Local energies for the quantum dimer model on a graph of ten sites and 23 bonds

The bonds ⟨ij⟩ are 1–2, 2–3, 2–4, 2–5, 2–6, 2–7, 2–8, 2–9, 2–10, 3–4, 3–6, 3–7, 4–5, 4–8, 5–6, 5–9, 6–10, 7–8, 7–9, 7–10, 8–9, 8–10, 9–10. The states are the coverings of all sites by disjoint bonds. Each way of re-pairing two dimers has amplitude −t, and adds v to the energy of the covering that allows it. Enclose the lowest eigenvalue E₀ for
  (a) t = 3; v = 2
  (b) t = 1; v = 0
  (c) t = 1; v = 2

Bounds are rounded outwards (lower ones down, upper ones up). Percentages come from the rounded numbers as printed.

(a) No off-diagonal element is positive, so by Perron–Frobenius some ground state is nonnegative and has every symmetry. Up to the site permutations (3 4 5 6)(7 8 9 10) and (3 5)(7 9), the amplitudes (with their weights) are ψ₁ on [1–2 3–4 5–6 7–8 9–10] (2), ψ₂ on [1–2 3–4 5–6 7–9 8–10] (2), ψ₃ on [1–2 3–4 5–6 7–10 8–9] (2), ψ₄ on [1–2 3–4 5–9 6–10 7–8] (4), ψ₅ on [1–2 3–7 4–8 5–9 6–10] (1). The weight w counts the configurations that share an amplitude. H is symmetric for the squared norm Σ wψ², and ⟨H⟩ = Σ wψ(Hψ)/Σ wψ². On the amplitudes, H acts as
  (Hψ)₁ = 10ψ₁ − 3ψ₂ − 6ψ₃ − 6ψ₄
  (Hψ)₂ = −3ψ₁ + 3ψ₂ − 3ψ₃
  (Hψ)₃ = −6ψ₁ − 3ψ₂ + 6ψ₃
  (Hψ)₄ = −3ψ₁ + 4ψ₄ − 3ψ₅
  (Hψ)₅ = −12ψ₄ + 8ψ₅
The row sums are −5, −3, −3, −2, −4, so E₀ ≥ −5 (Gershgorin).

For any positive ψ, the lowest level is a weighted average of the entry-by-entry ratios Hψ/ψ, as the overlap of ψ with that nonnegative ground state shows. So the least ratio is a lower bound (Barta), while ⟨H⟩ is an upper bound. ψ = (5, 5, 5, 4, 5) gives Hψ = (−19, −15, −15, −14, −8), with ratios −3.8, −3, −3, −3.5, −1.6. The least gives E₀ ≥ −19/5 = −3.8, and ⟨H⟩ = (−190 − 150 − 150 − 224 − 40)/(50 + 50 + 50 + 64 + 25) = −754/239 ≤ −3.1548.

ψ = (20, 19, 19, 15, 16) gives Hψ = (−61, −60, −63, −48, −52), with ratios of about −3.05, −3.16, −3.32, −3.2, −3.25. The least gives E₀ ≥ −63/19 ≥ −3.3158, and ⟨H⟩ = (−2440 − 2280 − 2394 − 2880 − 832)/(800 + 722 + 722 + 900 + 256) = −5413/1700 ≤ −3.1841.

ψ = (83, 79, 80, 63, 68) gives Hψ = (−265, −252, −255, −201, −212), with ratios of about −3.19, −3.19, −3.19, −3.19, −3.12. The least gives E₀ ≥ −265/83 ≥ −3.1928, and ⟨H⟩ = (−43990 − 39816 − 40800 − 50652 − 14416)/(13778 + 12482 + 12800 + 15876 + 4624) ≤ −3.1845.

Hence −3.1928 ≤ E₀ ≤ −3.1845, a gap of 0.12% of the trial energy's depth below the best unsymmetrized configuration (at 4). Numerically (uncertified) E₀ ≈ −3.18463, so the lower bound has 98% of the slack.

(b) Now
  (Hψ)₁ = −ψ₂ − 2ψ₃ − 2ψ₄
  (Hψ)₂ = −ψ₁ − ψ₂ − ψ₃
  (Hψ)₃ = −2ψ₁ − ψ₂
  (Hψ)₄ = −ψ₁ − ψ₅
  (Hψ)₅ = −4ψ₄
The row sums are −5, −3, −3, −2, −4, so E₀ ≥ −5.

ψ = (6, 5, 5, 3, 4) gives Hψ = (−21, −16, −17, −10, −12), with ratios of about −3.5, −3.2, −3.4, −3.33, −3. The least gives E₀ ≥ −7/2 = −3.5, and ⟨H⟩ = (−252 − 160 − 170 − 120 − 48)/(72 + 50 + 50 + 36 + 16) = −375/112 ≤ −3.3482.

ψ = (17, 13, 14, 8, 10) gives Hψ = (−57, −44, −47, −27, −32), with ratios of about −3.35, −3.38, −3.36, −3.375, −3.2. The least gives E₀ ≥ −44/13 ≥ −3.3847, and ⟨H⟩ = (−1938 − 1144 − 1316 − 864 − 320)/(578 + 338 + 392 + 256 + 100) = −2791/832 ≤ −3.3545.

ψ = (75, 58, 62, 35, 42) gives Hψ = (−252, −195, −208, −117, −140), with ratios of about −3.36, −3.36, −3.35, −3.34, −3.33. The least gives E₀ ≥ −195/58 ≥ −3.3621, and ⟨H⟩ = (−37800 − 22620 − 25792 − 16380 − 5880)/(11250 + 6728 + 7688 + 4900 + 1764) ≤ −3.3551.

Hence −3.3621 ≤ E₀ ≤ −3.3551, a gap of 0.21% of the trial energy's depth below the best unsymmetrized configuration (at 0). Numerically E₀ ≈ −3.35519, so the lower bound has 99% of the slack.

(c) Now
  (Hψ)₁ = 10ψ₁ − ψ₂ − 2ψ₃ − 2ψ₄
  (Hψ)₂ = −ψ₁ + 5ψ₂ − ψ₃
  (Hψ)₃ = −2ψ₁ − ψ₂ + 6ψ₃
  (Hψ)₄ = −ψ₁ + 4ψ₄ − ψ₅
  (Hψ)₅ = −4ψ₄ + 8ψ₅
The row sums are 5, 3, 3, 2, 4, so E₀ ≥ 2.

ψ = (2, 2, 2, 4, 3) gives Hψ = (6, 6, 6, 11, 8), with ratios of about 3, 3, 3, 2.75, 2.67. The least gives E₀ ≥ 8/3 ≥ 2.6666, and ⟨H⟩ = (24 + 24 + 24 + 176 + 24)/(8 + 8 + 8 + 64 + 9) = 272/97 ≤ 2.8042.

ψ = (8, 8, 8, 17, 13) gives Hψ = (22, 24, 24, 47, 36), with ratios of about 2.75, 3, 3, 2.76, 2.77. The least gives E₀ ≥ 11/4 = 2.75, and ⟨H⟩ = (352 + 384 + 384 + 3196 + 468)/(128 + 128 + 128 + 1156 + 169) = 4784/1709 ≤ 2.7993.

ψ = (29, 25, 26, 66, 51) gives Hψ = (81, 70, 73, 184, 144), with ratios of about 2.79, 2.8, 2.81, 2.79, 2.82. The least gives E₀ ≥ 92/33 ≥ 2.7878, and ⟨H⟩ = (4698 + 3500 + 3796 + 48576 + 7344)/(1682 + 1250 + 1352 + 17424 + 2601) = 7546/2701 ≤ 2.7938.

Hence 2.7878 ≤ E₀ ≤ 2.7938, a gap of 0.50% of the trial energy's depth below the best unsymmetrized configuration (at 4). Numerically E₀ ≈ 2.79375, so the lower bound has over 99% of the slack.